The best order of 6 unequal parallel dipoles in a linear harmonic trap

6 classical particles move on the x axis: 5 of kind A (moment q = 2, trap energy x²) and 1 of kind B (moment q = 3, trap energy 1.5x²). A pair at distance r adds qq′/r³. Find the order in the ground state, and enclose its energy E₀.

Bounds, including the cost of other orders, are rounded outwards (lower ones down, upper ones up), and the closest rival's energy down and its slack up. Percentages come from the printed bounds.

Clusters first. Write each trap energy as kx²/2. The k total 13, so Lagrange's identity bounds the trap energy below by Σ_pairs kk′r²/26, and each pair can be minimized alone.
pair | number | energy | best r | minimum
AA | 10 | (2/13)r² + 4/r³ | 2.081 | 1.1101
AB | 5 | (3/13)r² + 6/r³ | 2.081 | 1.6651
So E₀ ≥ 19.42. The sum of a triple's three such pair energies has the minimum (certified as below) AAA 4.397 (×10), ABA 5.628 (×10). Each pair lies in 4 triples, and dividing the total by 4 gives E₀ ≥ 25.06. The 15 clusters of 4, divided by 6, give 30.73. The 6 clusters of 5, divided by 4, give 35.83.

In a fixed order each pair energy is convex in x′ − x, so it lies above its tangent at trial positions, a constant force 3qq′/r⁴. The particles then decouple. With G the net force on one from the others, minimizing kx²/2 − Gx gives E ≥ E_trial − Σ (kx − G)²/(2k) for that whole order. Take AAABAA at −2.99, −1.77, −0.67, 0.51, 1.72, 2.95. For each later particle, a row gives the distance, the pair energy and the force on that particle.
A₁ | 1.22, 2.203, 5.417 | 2.32, 0.32, 0.414 | 3.5, 0.14, 0.12 | 4.71, 0.038, 0.024 | 5.94, 0.019, 0.01
A₂ | 1.1, 3.005, 8.196 | 2.28, 0.506, 0.666 | 3.49, 0.094, 0.081 | 4.72, 0.038, 0.024
A₃ | 1.18, 3.652, 9.284 | 2.39, 0.293, 0.368 | 3.62, 0.084, 0.07
B₄ | 1.21, 3.387, 8.397 | 2.44, 0.413, 0.508
A₅ | 1.23, 2.15, 5.243
particle | G | kx | slack
A₁ | −5.985 | −5.98 | 6.3×10⁻⁶
A₂ | −3.55 | −3.54 | 2.5×10⁻⁵
A₃ | −1.112 | −1.34 | 0.013
B₄ | 1.165 | 1.53 | 0.022
A₅ | 3.627 | 3.44 | 0.0087
A₆ | 5.855 | 5.9 | 0.00051
The rows' pair energies sum to 2.72 + 3.643 + 4.029 + 3.8 + 2.15, and the trap adds 24.573. The minimum for AAABAA is therefore in [40.870, 40.916].

trial for AAABAA | lower | upper | gap/E₀
equal spacing 1.2 from −3, matched to the equilibrium | 37.5 | 41.2 | 9.0%
equilibrium rounded to 0.1 | 40.27 | 40.95 | 1.7%
equilibrium rounded to 0.01 | 40.870 | 40.916 | 0.11%
equilibrium rounded to 0.001 | 40.91355 | 40.91446 | 0.0022%
Measured from the final upper bound, the cluster bounds leave 53%, 39%, 25% and 12%.

The closest rival, AAAABA, taken at −3.02, −1.81, −0.71, 0.35, 1.54, 2.89, has the unbalanced forces −0.124, 0.303, −0.241, 0.185, −0.176, 0.033, so it can't go below its energy less its slack, 41.516 − 0.056 = 41.46. Certifying all 3 orders (up to reflection) at their equilibria, in interval arithmetic, took under 0.01 s.
rank | order | spacings | E, at least
1 | AAABAA | 1.22, 1.10, 1.17, 1.22, 1.23 | 40.91443
2 | AAAABA | 1.22, 1.09, 1.06, 1.19, 1.35 | 41.515
3 | AAAAAB | 1.21, 1.09, 1.05, 1.07, 1.26 | 42.81
The first equilibrium's energy is at most 40.91444. So 40.91443 ≤ E₀ ≤ 40.91444, and the ground state is AAABAA. Any inequivalent order costs at least 0.60 more, about 1.5% of E₀.